Which operators carry a lower bound: 8 electrons in 6 orbitals of 1,2,4,5-tetrazine

1,2,4,5-tetrazine (C₂H₂N₄, SMILES c1nncnn1, with its heavy atoms numbered from the left). Bond lengths in Å: N3–C4, C4–N5 1.32; N5–N6 1.30. We keep 8 electrons in 6 localized RHF/6-31G orbitals, and freeze the other 34. Filled in the mean field: 1 = σ(N5–N6), 2 = sp(N6), 3 = sp(N5), 4 = π(N3–C4–N5). Empty: 5 = π*(C4–N5–N6), 6 = σ*(N5–N6).

Let a_p and b_p remove an up and a down electron from orbital p, and E_pq = a_p†a_q + b_p†b_q. Then H = Σ h_pq E_pq + ½ Σ (pq|rs) (E_pq E_rs − δ_qr E_ps) is defined by these rounded integrals, with h_pq = h_qp and (pq|rs) = (qp|rs) = (rs|pq). Any others are set to zero. That can drop small repulsion integrals, apart from their mean field, which we add to h. With that and the rounding, this H is only a model of the active space. Energies are in millihartree.
h11 = −4605, h22 = −3450, h33 = −3680, h44 = −2736, h55 = −3134, h66 = −3386, h12 = −174, h13 = −177, h14 = 20, h15 = −6, h16 = −95, h23 = −54, h24 = 35, h25 = 23, h26 = 164, h34 = −37, h36 = −118, h45 = 465, h56 = 14
(11|11) = 817, (11|22) = 514, (11|33) = 514, (11|44) = 334, (11|55) = 500, (11|66) = 752, (22|22) = 782, (22|33) = 304, (22|44) = 226, (22|55) = 370, (22|66) = 538, (33|33) = 781, (33|44) = 350, (33|55) = 490, (33|66) = 538, (44|44) = 408, (44|55) = 376, (44|66) = 332, (55|55) = 480, (55|66) = 511, (66|66) = 751
(12|12) = 26, (13|13) = 26, (14|14) = 9, (15|15) = 21, (16|16) = 191, (25|25) = 22, (26|26) = 37, (34|34) = 18, (35|35) = 45, (36|36) = 37, (45|45) = 81, (46|46) = 7, (56|56) = 30
(11|12) = 15, (11|13) = 15, (11|14) = −3, (11|15) = 4, (11|23) = 4, (11|24) = −5, (11|25) = −7, (11|26) = −47, (11|34) = 4, (11|36) = 47, (11|45) = −98, (11|46) = 3, (11|56) = 5, (22|12) = 30, (22|13) = 5, (22|14) = −3, (22|15) = 4, (22|16) = −136, (22|23) = −6, (22|24) = −5, (22|25) = −25, (22|26) = 5, (22|36) = 34, (22|45) = −43, (22|56) = 4, (33|12) = 5, (33|13) = 30, (33|16) = 136, (33|23) = −6, (33|24) = −4, (33|25) = 3, (33|26) = −34, (33|34) = 8, (33|36) = −5, (33|45) = −120, (33|46) = −3, (33|56) = 8, (44|12) = −8, (44|13) = −3, (44|15) = −3, (44|16) = 51, (44|24) = 3, (44|25) = 6, (44|26) = −13, (44|34) = 4, (44|36) = −8, (44|45) = 20, (55|13) = 9, (55|16) = 53, (55|23) = −3, (55|26) = −22, (55|34) = 5, (55|36) = 8, (55|45) = −58, (55|56) = 6, (66|12) = 10, (66|13) = 10, (66|14) = −3, (66|15) = 4, (66|24) = −5, (66|25) = −8, (66|26) = −35, (66|34) = 4, (66|35) = −3, (66|36) = 35, (66|45) = −102, (66|56) = 6
(12|13) = 8, (12|16) = −19, (12|26) = −24, (12|36) = 5, (13|16) = 19, (13|26) = −5, (13|36) = 24, (13|45) = −10, (14|15) = −10, (14|25) = 4, (14|34) = 6, (14|35) = −10, (14|46) = 7, (14|56) = −14, (15|16) = −3, (15|34) = −8, (15|35) = 14, (15|46) = −10, (15|56) = 11, (16|25) = 9, (16|26) = −11, (16|34) = 3, (16|36) = −11, (16|45) = −37, (24|45) = 4, (25|34) = 3, (25|35) = −6, (25|56) = −9, (26|36) = −3, (26|45) = 8, (34|35) = −26, (34|46) = 4, (34|56) = −8, (35|45) = 3, (35|46) = −7, (35|56) = 16, (36|45) = −6, (46|56) = −12

E₀ is the lowest energy of this finite-basis H for 8 electrons with total spin 0. ⟨H⟩ is linear in the moments γ_pq = ⟨E_pq⟩ and Γ(pq|rs) = ⟨E_pq E_rs⟩ − δ_qr γ_ps, the spin-free one- and two-electron reduced density matrices (RDMs). As H is real, we can take the state to be real, with γ_pq = γ_qp and Γ(pq|rs) = Γ(rs|pq) = Γ(qp|sr). Minimizing ⟨H⟩ over all values of the moments that meet a chosen set of necessary conditions is a semidefinite program, and gives a lower bound (the variational 2-RDM method, or bootstrap).

Our operators are the excitations E_pq, the triplet excitations M_pq = √6 b_p†a_q, the singlet pairs S_pq = b_q a_p + b_p a_q, the triplet pairs T_pq = √6 a_q a_p, the hole pairs S† and T†, and c_p = √2 a_p and c†. The square roots only clear fractions. Averaging a state over all directions of its spin leaves γ and Γ unchanged, so we always do so, for trial states too. Then γ and Γ determine the averages of our operators' products. Normal ordering gives
⟨M_pq†M_rs⟩ = 3δ_pr γ_qs − Γ(qp|rs) − 2Γ(qs|rp)
⟨S_pq†S_rs⟩ = Γ(pr|qs) + Γ(ps|qr)
⟨T_pq†T_rs⟩ = Γ(pr|qs) − Γ(ps|qr)
For holes, add 2δ_pq w_rs + 2δ_rs w_pq − δ_ps w_rq − δ_rq w_ps to each Γ(pq|rs), where w = δ − γ.

The N-representability conditions that we impose are:
- Sum rules, two for the number of electrons and one for the total spin: R = Σ γ_pp − 8, R_pq = Σ_r Γ(pq|rr) − 7γ_pq and V_pq = Σ_r Γ(pr|rq) + 2γ_pq are zero.
- Box bounds: 0 ≤ γ_pp ≤ 2, 0 ≤ Γ(pp|qq) ≤ 4, and any other γ is within ±1 and Γ within ±2.
- ⟨A†A⟩ ≥ 0 for each single operator A above.
- The square O†O has ⟨O†O⟩ ≥ 0 for every real combination O of the operators in a chosen basis, so that their moment matrix ⟨A†B⟩ is positive semidefinite. It has a block for each type of operator, and the constant 1 counts as type E. Complete blocks give the P (S, T), Q (S†, T†) and G (E, M) conditions.

This H is small enough to diagonalize, so we do that first. To make a trial state, we take the main kets of the exact lowest state, and optimize and round their amplitudes. This trial state, which we don't normalize, gives an upper bound. In its kets, pq creates the singlet pair a_p†b_q† + a_q†b_p†, and pp creates a_p†b_p†.
ψ = 500|11 22 33 44⟩ − 41|11 22 33 55⟩ − 38|22 33 44 66⟩ − 23|11 22 44 55⟩ − 9|11 22 44 66⟩ − 9|11 33 44 66⟩ − 8|11 23 44 55⟩ − 8|11 33 44 55⟩ − 5|12 33 44 66⟩ − 5|13 22 44 66⟩ + 5|16 22 33 45⟩ − 4|11 22 33 45⟩ + 4|11 25 33 44⟩ − 4|14 22 33 56⟩ − 4|22 33 44 55⟩ − 3|11 26 33 45⟩ + 3|13 22 44 55⟩ − 3|16 25 33 44⟩ + 3|22 33 55 66⟩ + 2|11 22 33 56⟩ − 2|11 22 34 56⟩ − 2|16 22 44 55⟩ + 2|22 33 44 56⟩ + 2|22 44 55 66⟩
Its energy is U ≈ −17372.641, and its correlation energy, counted from its first ket, is 29. The orbitals hold 1.99, 2.00, 1.99, 1.99, 0.02 and 0.01 electrons. By the gap we mean U minus the lower bound, and by a gain or loss a rise or fall of the lower bound. We also use E₀ to judge our progress and decide when to stop.

We start with all 157 operators in the basis. The bound is then −17374.553, and the gap is 1.912. Adding the T1 and T2 conditions as well, ⟨O†O + OO†⟩ ≥ 0 for every cubic O, would leave 0.263. The question is which of our operators the bound needs, if we let the gap grow to a limit of about 7.2. Choices are made before rounding, and ties or very near ties are broken arbitrarily. Gains, losses and computed bounds follow from the rounded gaps, so a very small gain or loss shows as zero. Moments, matrix entries, weights and other diagnostics are each rounded from unrounded values, so they can disagree in the last digits, or show as zero when small. Numbers are computed in floating point unless they are called proved. Proved bounds are rounded outwards, and the windows between them come from the printed numbers, as do percentages. By the minimizer we mean the optimal moments, taken near their analytic centre if they aren't unique.

Leaving aside the smallest blocks:
block | operators | gap without it | gap with no other block
E | 37 | 24.33 | 43.3
M | 36 | 3.92 | 318
S | 21 | 2.775 | 3603
S† | 21 | 8.10 | 2860
T | 15 | 1.912 | 8485
T† | 15 | 2.460 | 8091

The dual solution is a certificate: it writes ⟨H⟩ as the bound plus nonnegative terms, such as weighted squares. A term's slack is its value in ψ, so the slacks add up to the gap and show where the bound, or ψ, falls short. In a tight certificate, an operator's square can therefore have a large weight only if the operator nearly annihilates ψ. A certificate's split into squares isn't unique, so squares that we quote in different places can come from different splits.

These are some of the certificate's main squares:
weight | operator | slack
595 | E16 + 0.3 E33 + 0.19 E55 − 1.15 + … | 0.14
186 | E45 − 0.18 E66 − 0.18 E11 − 0.18 E36 + … | 0.09
146 | S22† + 0.27 S12† + 0.18 S11† + 0.16 S33† + … | 0.05
132 | S33† + 0.5 S13† − 0.28 S23† − 0.13 S12† + … | 0.07
113 | S66 + 0.14 S55 + 0.08 S11 + 0.03 S33 + … | 0.08
99 | S11† + 0.13 S16† + 0.1 S44† + 0.09 S23† + … | 0.01
82 | S44† + 0.34 S45† + 0.13 S25† + 0.11 S13† + … | 0.03
40 | M16 + 0.66 M26 + 0.56 M21 − 0.42 M45 + … | 0.07
18 | M45 + 0.48 M26 + 0.41 M21 − 0.35 M23 + … | 0.03
Since E16 puts an electron into the nearly full σ(N5–N6), it nearly annihilates ψ, and its square averages to only 0.014 there.
The sum E11 + E66 counts the electrons in σ(N5–N6) and σ*(N5–N6) together, and that number fluctuates much less than its parts: its variance is 0.0035 in ψ, against 0.028 for E66 alone.
Since S22† puts an electron into the nearly full sp(N6), it nearly annihilates ψ, and its square averages to only 0.0023 there.

Losses from leaving out sum rules instead: the R_pp → 0.000; the other R_pq → 0.000; the spin rules → 0.251; all but R → 0.813.

We first remove the whole of blocks T, c and c†, which leaves a gap of 1.912. We then try removing each operator in turn, and drop E22, M14, M24, M33, M41, M42, M64, S14, S15, S16, S24, S25, S26, S34, S35, S36, S45, S46, S56, T14†, T25† and T56†, which add little. That leaves a gap of 1.947. From here we remove one operator at a time. Removing an operator is like adding an infinite ε to its diagonal entry in the moment matrix. As ε grows, the bound falls at the rate Z, the operator's diagonal entry in the certificate's Gram matrix. But Z shrinks as other operators take over, at first over the range r = −Z/(dZ/dε). So Zr is a rough guide to the loss. It is usually too low, and far too low if the others can't take over fully. One extra solve gives Z and r for every operator, from the interior-point solver's Hessian on the central path at a barrier weight of gap/200. The first time, we try every removal by solving again. After that we try the four with the least Zr, five at random, and those that lost least when last tried. We take the one that loses least, and the tables show it with a random sample of the others that we tried.

Next we remove these, with the gap after each: M34 → 1.949; M43 → 1.952; M15 → 1.955; T24† → 1.962; M25 → 1.971; T12† → 1.979; M52 → 1.989; M35 → 1.998; M53 → 2.006; M65 → 2.016; M51 → 2.030; T23† → 2.045.

With 96 operators left, the gap is 2.045. We try 8 removals.
operator | Z | r | Zr | loss
E13 | 3.5 | 0.0063 | 0.022 | 0.032
E42 | 2.1 | 0.010 | 0.021 | 0.020
E66 | 38 | 0.0030 | 0.11 | 0.341
M54 | 0.22 | 1.0 | 0.22 | 0.691
M56 | 0.65 | 0.030 | 0.020 | 0.021
S36† | 11 | 0.0033 | 0.036 | 0.029
S46† | 2.4 | 0.013 | 0.031 | 0.030
T13† | 1.8 | 0.010 | 0.018 | 0.022
We remove E42, which moves an electron from sp(N6) to π(N3–C4–N5).

With 95 operators left, the gap is 2.065. We try 14 removals, and show 8.
operator | Z | r | Zr | loss
E11 | 45 | 0.0022 | 0.10 | 0.332
E12 | 7.1 | 0.0050 | 0.036 | 0.038
E13 | 3.7 | 0.0064 | 0.024 | 0.034
M12 | 2.4 | 0.012 | 0.029 | 0.033
M56 | 0.68 | 0.029 | 0.020 | 0.023
M62 | 0.012 | 2.5 | 0.030 | 0.038
S22 | 0.078 | 2.4 | 0.19 | 0.267
T13† | 1.8 | 0.010 | 0.018 | 0.023
We remove M56, which moves an electron from σ*(N5–N6) to π*(C4–N5–N6) and flips its spin.
The new minimizer has Γ(66|66) = 0.0157 (0.0135 in ψ) and Γ(56|65) = −0.005 (0.000 in ψ; coefficient 30 in ⟨H⟩, counting every term with this moment). For A = M66, B = M11, C = M55 and D = M56,
⟨A†A⟩ = 3γ66 − 3Γ(66|66) = 0.00168
⟨A†B⟩ = −Γ(11|66) − 2Γ(16|61) = −0.00211, ⟨B†B⟩ = 3γ11 − 3Γ(11|11) = 0.0053
⟨A†C⟩ = −Γ(55|66) − 2Γ(56|65) = −0.00028, ⟨B†C⟩ = −Γ(11|55) − 2Γ(15|51) = 0.0011, ⟨C†C⟩ = 3γ55 − 3Γ(55|55) = 0.0035
⟨A†D⟩ = −3Γ(56|66) = 0.00576, ⟨B†D⟩ = −Γ(11|56) − 2Γ(15|61) = −0.0002, ⟨C†D⟩ = 3γ56 − 3Γ(55|56) = −0.0052, ⟨D†D⟩ = 3γ66 − 2Γ(55|66) − Γ(56|65) = 0.0334
So O = A + 0.4B − 0.3C − 0.2D has ⟨O†O⟩ = −0.00050, against 0.0049 in ψ.

With 94 operators left, the gap is 2.088. We try 13 removals, and show 6.
operator | Z | r | Zr | loss
E13 | 3.8 | 0.0067 | 0.025 | 0.042
M22 | 19 | 0.0021 | 0.040 | 0.048
M63 | 0.014 | 2.3 | 0.032 | 0.030
S33† | 124 | 0.029 | 3.6 | 3.04
T13† | 1.9 | 0.010 | 0.019 | 0.026
T26† | 5.2 | 0.0044 | 0.023 | 0.027
We remove T13†, which puts a triplet pair into σ(N5–N6) and sp(N5).
The new minimizer has γ55 = 0.026 (0.021 in ψ). For A = T45†, B = T13† and C = T36†,
⟨A†A⟩ = 6 − 3γ44 − 3γ55 + Γ(44|55) − Γ(45|54) = 0.0005
⟨A†B⟩ = Γ(14|35) − Γ(15|34) = −0.0034, ⟨B†B⟩ = 6 − 3γ11 − 3γ33 + Γ(11|33) − Γ(13|31) = 0.008
⟨A†C⟩ = Γ(34|65) − Γ(35|64) = 0.0021, ⟨B†C⟩ = 3γ16 + Γ(13|36) − Γ(16|33) = 0.002, ⟨C†C⟩ = 6 − 3γ33 − 3γ66 + Γ(33|66) − Γ(36|63) = 0.011
So O = A + 0.4B − 0.2C has ⟨O†O⟩ = −0.0017, against 0.00054 in ψ.

Next we remove these, with the gap after each: T26† → 2.141; T34† → 2.160.

With 91 operators left, the gap is 2.160. We try 10 removals, and show 7.
operator | Z | r | Zr | loss
E13 | 4.0 | 0.0072 | 0.029 | 0.045
M12 | 2.0 | 0.012 | 0.024 | 0.026
M23 | 7.9 | 0.0038 | 0.030 | 0.044
M46 | 3.2 | 0.0081 | 0.026 | 0.053
M63 | 0.013 | 2.2 | 0.029 | 0.027
S44 | 0.028 | 1.1 | 0.031 | 0.075
S46† | 2.9 | 0.017 | 0.049 | 0.075
We remove M12, which moves an electron from sp(N6) to σ(N5–N6) and flips its spin.

Next we remove M21, which leaves a gap of 2.199.

With 89 operators left, the gap is 2.199. We try 10 removals, and show 8.
operator | Z | r | Zr | loss
E32 | 7.4 | 0.0038 | 0.028 | 0.053
E64 | 0.021 | 1.4 | 0.029 | 0.036
M46 | 3.2 | 0.0078 | 0.025 | 0.047
M62 | 0.0089 | 2.7 | 0.024 | 0.019
M63 | 0.014 | 2.4 | 0.034 | 0.031
S23 | 0.026 | 1.6 | 0.042 | 0.044
T36† | 5.1 | 0.023 | 0.12 | 0.223
T46† | 2.6 | 0.032 | 0.083 | 0.122
We remove M62, which moves an electron from sp(N6) to σ*(N5–N6) and flips its spin.

With 88 operators left, the gap is 2.218. We try 16 removals, and show 7.
operator | Z | r | Zr | loss
E12 | 14 | 0.0075 | 0.11 | 0.135
E23 | 24 | 0.0027 | 0.065 | 0.086
E64 | 0.021 | 1.4 | 0.029 | 0.034
M46 | 3.2 | 0.0080 | 0.026 | 0.046
M63 | 0.014 | 2.4 | 0.034 | 0.034
S11 | 0.68 | 1.0 | 0.68 | 0.87
S55† | 1.5 | 2.0 | 3.0 | 4.66
We remove M63, which moves an electron from sp(N5) to σ*(N5–N6) and flips its spin.

Next we remove these, with the gap after each: M23 → 2.285; E64 → 2.325.

With 85 operators left, the gap is 2.325. We try 12 removals, and show 7.
operator | Z | r | Zr | loss
E13 | 4.7 | 0.011 | 0.052 | 0.098
E24 | 11 | 0.0045 | 0.050 | 0.066
E31 | 7.1 | 0.0065 | 0.046 | 0.096
E51 | 0.072 | 1.2 | 0.086 | 0.132
E65 | 12 | 0.015 | 0.18 | 1.36
M46 | 2.8 | 0.0074 | 0.021 | 0.035
S23 | 0.028 | 1.7 | 0.048 | 0.047
We remove M46, which moves an electron from σ*(N5–N6) to π(N3–C4–N5) and flips its spin.
The new minimizer has Γ(44|55) = 0.020 (0.014 in ψ) and γ56 = −0.0032 (−0.0014 in ψ; coefficient 28 in ⟨H⟩). For A = M45, B = M46 and C = M54,
⟨A†A⟩ = 3γ55 − 2Γ(44|55) − Γ(45|54) = 0.0473
⟨A†B⟩ = 3γ56 − 2Γ(44|56) − Γ(45|64) = −0.0088, ⟨B†B⟩ = 3γ66 − 2Γ(44|66) − Γ(46|64) = 0.005
⟨A†C⟩ = −3Γ(45|45) = 0.509, ⟨B†C⟩ = −3Γ(45|46) = 0.002, ⟨C†C⟩ = 3γ44 − 2Γ(44|55) − Γ(45|54) = 5.92
So O = A + 0.9B − 0.1C has ⟨O†O⟩ = −0.0075, against 0.0053 in ψ.

With 84 operators left, the gap is 2.360. We try 13 removals, and show 8.
operator | Z | r | Zr | loss
E24 | 11 | 0.0043 | 0.047 | 0.056
E61 | 4.4 | 1.4 | 6.2 | 8.86
S13 | 0.053 | 1.4 | 0.074 | 0.102
S23 | 0.028 | 1.7 | 0.048 | 0.045
S44 | 0.027 | 1.2 | 0.032 | 0.084
S34† | 87 | 0.0055 | 0.48 | 0.325
S35† | 28 | 0.0032 | 0.090 | 0.123
T36† | 5.6 | 0.027 | 0.15 | 0.269
We remove S23, which takes a singlet pair from sp(N6) and sp(N5).

Next we remove these, with the gap after each: E24 → 2.463; E31 → 2.538; E13 → 2.602; S44 → 2.694; M36 → 2.798; S13 → 2.891; M26 → 3.00; M32 → 3.12; M22 → 3.20; T46† → 3.34; E23 → 3.47; E51 → 3.62.

With 71 operators left, the gap is 3.62. We try 14 removals, and show 7.
operator | Z | r | Zr | loss
E33 | 122 | 0.0067 | 0.82 | 175.9
E43 | 5.1 | 0.016 | 0.082 | 0.60
S11 | 0.64 | 1.2 | 0.77 | 0.96
S12 | 0.077 | 1.4 | 0.11 | 0.15
S26† | 65 | 0.0078 | 0.51 | 0.41
S35† | 48 | 0.0057 | 0.27 | 0.39
T35† | 67 | 0.0064 | 0.43 | 0.21
We remove S12, which takes a singlet pair from σ(N5–N6) and sp(N6).

Next we remove these, with the gap after each: M44 → 3.93; M55 → 4.08; T35† → 4.29; T36† → 4.41; T15† → 4.53.

With 65 operators left, the gap is 4.53. We try 10 removals, and show 7.
operator | Z | r | Zr | loss
E44 | 71 | 0.010 | 0.71 | 3.63
M11 | 46 | 0.0074 | 0.34 | 0.58
M13 | 7.8 | 0.031 | 0.24 | 0.35
S45† | 61 | 0.0056 | 0.34 | 1.33
S46† | 4.6 | 0.023 | 0.11 | 0.22
T16† | 48 | 0.0013 | 0.062 | 0.16
T45† | 47 | 0.0014 | 0.066 | 0.16
We remove T16†, which puts a triplet pair into σ(N5–N6) and σ*(N5–N6).
The new minimizer has γ55 = 0.028 (0.021 in ψ) and γ66 = 0.018 (0.015 in ψ). For A = T16† and B = T45†,
⟨A†A⟩ = 6 − 3γ11 − 3γ66 + Γ(11|66) − Γ(16|61) = 0
⟨A†B⟩ = Γ(14|65) − Γ(15|64) = 0.0052, ⟨B†B⟩ = 6 − 3γ44 − 3γ55 + Γ(44|55) − Γ(45|54) = 0
So O = A − B has ⟨O†O⟩ = −0.010, against 0.0006 in ψ.

Next we remove these, with the gap after each: T45† → 4.69; E14 → 4.85; S46† → 5.07.

With 61 operators left, the gap is 5.07. We try 10 removals, and show 5.
operator | Z | r | Zr | loss
E32 | 8.0 | 0.010 | 0.080 | 50.4
E33 | 109 | 0.012 | 1.3 | 199.3
S22 | 0.089 | 2.3 | 0.20 | 0.25
S55 | 1.8 | 0.070 | 0.13 | 0.23
S11† | 162 | 0.011 | 1.8 | 54.6
We remove S55, which takes a singlet pair from π*(C4–N5–N6).
The new minimizer has Γ(56|56) = −0.0023 (0.003 in ψ; coefficient 30 in ⟨H⟩), Γ(36|36) = −0.069 (−0.035 in ψ; coefficient 37 in ⟨H⟩), Γ(16|16) = −0.165 (−0.151 in ψ; coefficient 191 in ⟨H⟩), Γ(11|11) = 1.98, Γ(13|13) = 0.01, Γ(15|15) = −0.042, Γ(33|33) = 1.99, Γ(35|35) = −0.114, Γ(55|55) = 0.024 and Γ(66|66) = 0.0176. For O = S66 + 0.5 S55 + 0.1 S11 + 0.06 S33,
⟨O†O⟩ = 2Γ(66|66) + 0.5Γ(55|55) + 0.02Γ(11|11) + 0.0072Γ(33|33) + 2Γ(56|56) + 0.4Γ(16|16) + 0.24Γ(36|36) + 0.2Γ(15|15) + 0.12Γ(35|35) + 0.024Γ(13|13) = 0.1011 (diagonal) − 0.1090 (cross terms) = −0.0079, against 0.014 in ψ.

Next we remove these, with the gap after each: S22 → 5.46; S33 → 5.50; S11 → 5.50; S66 → 5.50; E53 → 5.78; M45 → 6.01.

With 54 operators left, the gap is 6.01. We try 14 removals, and show 6.
operator | Z | r | Zr | loss
E21 | 48 | 0.011 | 0.53 | 16.39
E34 | 11 | 0.013 | 0.14 | 16.65
M11 | 54 | 0.0069 | 0.37 | 0.69
M13 | 12 | 0.036 | 0.43 | 0.75
M16 | 82 | 0.013 | 1.1 | 0.51
M54 | 0.042 | 5.7 | 0.24 | 0.41
We remove M54, which moves an electron from π(N3–C4–N5) to π*(C4–N5–N6) and flips its spin.
The new minimizer has Γ(15|46) = 0.09 (0.00 in ψ; coefficient −20 in ⟨H⟩) and Γ(16|16) = −0.169 (−0.151 in ψ; coefficient 191 in ⟨H⟩). For A = M16, B = M61 and C = M54,
⟨A†A⟩ = 3γ66 − 2Γ(11|66) − Γ(16|61) = 0.044
⟨A†B⟩ = −3Γ(16|16) = 0.508, ⟨B†B⟩ = 3γ11 − 2Γ(11|66) − Γ(16|61) = 5.94
⟨A†C⟩ = −2Γ(15|46) − Γ(16|45) = −0.24, ⟨B†C⟩ = −2Γ(14|56) − Γ(16|54) = 0.00, ⟨C†C⟩ = 3γ44 − 2Γ(44|55) − Γ(45|54) = 5.90
So O = A − 0.1B + 0.04C has ⟨O†O⟩ = −0.0080, against 0.011 in ψ.

Next we remove these, with the gap after each: M16 → 6.52; M61 → 6.52; M31 → 7.13.

Every removal that we try now would take the gap past our limit, so we stop. A check of all the removals shows that the cheapest, of M13, would raise it to 7.57. We end with these 50 operators, for which the bound is −17379.77 and the gap is 7.13:
Block E: all but E13, E14, E22, E23, E24, E31, E42, E51, E53 and E64
Block M: M11, M13, M66
Block S†: all but S46†

Losses don't add. Two operators that can stand in for each other lose more together than the sum, and two that need each other lose less. We try a random 40 of the 842 pairs that share an orbital or a block. These are the three that lose most relative to the sum, the two that lose least, and three more at random:
A | B | without A | without B | without both
E12 | E41 | 2.07 | 105.8 | 163.5
E12 | S22† | 2.07 | 20.35 | 80.1
E15 | E54 | 9.28 | 9.98 | 19.06
E26 | S24† | 45.6 | 34.8 | 73.3
E33 | E45 | 205.0 | 154.3 | 290.9
E44 | S45† | 49.5 | 21.65 | 144.9
E61 | S11† | 10.69 | 234.0 | 597
S12† | S56† | 24.8 | 68.6 | 92.3

The sum-of-squares certificate for the conditions that we chose, rounded to rational numbers and verified in exact arithmetic, proves E₀ ≥ −17379.78. These are some of its main squares:
weight | operator | slack
543 | E16 + 0.36 E33 + 0.25 E55 − 1.48 + … | 0.4
262 | S11† + 0.1 S12† + 0.09 S66† + 0.09 S22† + … | 0.3
205 | E45 − 0.22 E66 − 0.17 E11 + 0.6 + … | 0.1
204 | S22† + 0.2 S12† + 0.09 S23† + 0.06 S26† + … | 0.1
170 | S33† + 0.35 S13† + 0.1 S23† + 0.07 S16† + … | 0.6
93 | E66 + 0.8 E11 − 0.43 E55 − 0.85 + … | 0.7
To see why S11† and S66† go together, note that S11†|22 33 44 66⟩ = S66†|11 22 33 44⟩. These kets have amplitudes −38 and 500 in ψ, so they cancel in S11† + 0.076 S66†. Its square averages to 0.00040 in ψ, against 0.023 for S11† alone.

With the trial state, we have proved −17379.78 ≤ E₀ ≤ −17372.64, a window of 7.14, or 25% of ψ's correlation energy. Our earlier diagonalization gave E₀ ≈ −17372.89, so the lower bound is off by 6.89 and the upper by 0.25.